Bosons at fillings 1, 2 and 10 of the lowest Landau level, with dipolar repulsion and a contact force

Spinless bosons on the infinite plane are confined to the lowest Landau level, with ν particles per flux quantum. Lengths are in magnetic lengths. Parallel dipoles stand side by side in a frozen Gaussian transverse state with oscillator length 0.2. The net contact term is tuned to zero, and the rest falls as 1/r³. The pair potential is v(r) = 2 (4/√π) ∫₀^∞ s² exp(−s²r²) ds/(1 + 0.08s²)^(3/2). A contact force adds the pseudopotential V₀ = 1. We bound ε, the least interaction energy per particle less the uniform mean field, in this projected model.

Bounds are rounded outwards: lower ones and their terms down, and upper ones (the trial states' energies) up. Gaps and percentages come from the printed numbers.

The guiding centres Rⱼ have a structure factor s = ⟨|Σⱼ exp(ik·Rⱼ)|²⟩/N ≥ 0, averaged over angles and without the mean density's peak. Write x = k² and [f] = ∫s f exp(−x/2) dx. A particle has on average aₘ = 2ν − 2(−1)ᵐ + [Lₘ] ≥ 0 partners of relative angular momentum m, with Laguerre's Lₘ(x). The statistics make aₘ = 0 for odd m. With U = 1 + v̂/(4π), ε = ε₀ + [U]/2, where ε₀ = −½∫U exp(−x/2) dx = −3.994, rounded down. Since s ≥ 0, any W ≤ U has [W] ≤ [U]. A certificate is a W whose moment the constraints bound from below. Interval arithmetic proves each inequality for all x > 0.

ν = 1.
W = −0.57L₁ + 0.08L₃ = −0.49 + 0.33x + 0.24x²/2 − 0.08x³/6 ≤ U

x | 0.5 | 1 | 2 | 4 | 7.4 | 10 | 15
U | 4.356 | 4.131 | 3.845 | 3.496 | 3.140 | 2.954 | 2.697
W | −0.297 | −0.053 | 0.543 | 1.897 | 3.120 | 1.477 | −13.54

So [W] = 0.98 + 0.98ν, and ε ≥ −3.994 + 0.980 = −3.014.

ν = 2. Use the same certificate.

So [W] = 0.98 + 0.98ν, and ε ≥ −3.994 + 1.470 = −2.524.

ν = 10. Use the same certificate.

So [W] = 0.98 + 0.98ν, and ε ≥ −3.994 + 5.390 = 1.396.

From above, a condensate with one vortex in each cell of area 2π has ε = νΣU(G²) exp(−G²/2), over nonzero reciprocal vectors. The triangular lattice's first shells, of six each, have G² = 4π/√3 times 1, 3 and 4, where U = 3.152, 2.460 and 2.282. The table sums all shells, unrounded. Laughlin's 1/p state has aₘ = 0 for m < p, so its energy is at most the largest that the constraints then allow.

State | ν = 1 | ν = 2 | ν = 10
triangular vortex lattice | 0.51 | 1.01 | 5.03
square vortex lattice | 0.59 | 1.17 | 5.81
domains of Laughlin's 1/2 and a vortex lattice | 0.84 (lattice at ν = 5/4) | 1.96 (lattice at ν = 9/4) | –

Optimized lower bounds follow, first from the pair constraints up to a given m, and last with one group of them left out.

Constraints | ν = 1 | ν = 2 | ν = 10 | Time
s ≥ 0 alone | −4.00 | −4.00 | −4.00 | –
m ≤ 1 | −4.00 | −4.00 | −4.00 | 0.02 s
m ≤ 3 | −3.01 | −2.52 | 1.42 | 0.04 s
m ≤ 5 | −2.88 | −2.39 | 1.61 | 0.05 s
m ≤ 7 | −2.88 | −2.39 | 1.61 | 0.07 s
m ≤ 11 | −2.85 | −2.36 | 1.65 | 0.06 s
m ≤ 15 | −2.85 | −2.36 | 1.65 | 0.1 s
m ≤ 19 | −2.85 | −2.36 | 1.65 | 0.1 s
m ≤ 19 without the statistics' zeros | −4.00 | −4.00 | −4.00 | –
m ≤ 19 without aₘ ≥ 0 | −2.99 | −2.49 | 1.53 | –

With gaps relative to |ε₀|:
At ν = 1, −2.85 ≤ ε ≤ 0.51 (84%).
At ν = 2, −2.36 ≤ ε ≤ 1.01 (84%).
At ν = 10, 1.65 ≤ ε ≤ 5.03 (85%).

The first amplitudes at the relaxations' optima are uncertified, and 0 means under 0.0005.

m | 0 | 2 | 4 | 6
pseudopotential Vₘ | 4.24 | 0.104 | 0.0340 | 0.0180
ν = 1: aₘ with pair constraints | 0.72 | 7.38 | 0 | 4.36
in the best trial state | 2.32 | 6.13 | 0 | 8.57
ν = 2: aₘ with pair constraints | 3.03 | 13.55 | 0 | 12.36
in the best trial state | 4.64 | 12.26 | 0 | 17.14
ν = 10: aₘ with pair constraints | 21.58 | 62.65 | 0 | 80.25
in the best trial state | 23.19 | 61.31 | 0 | 85.71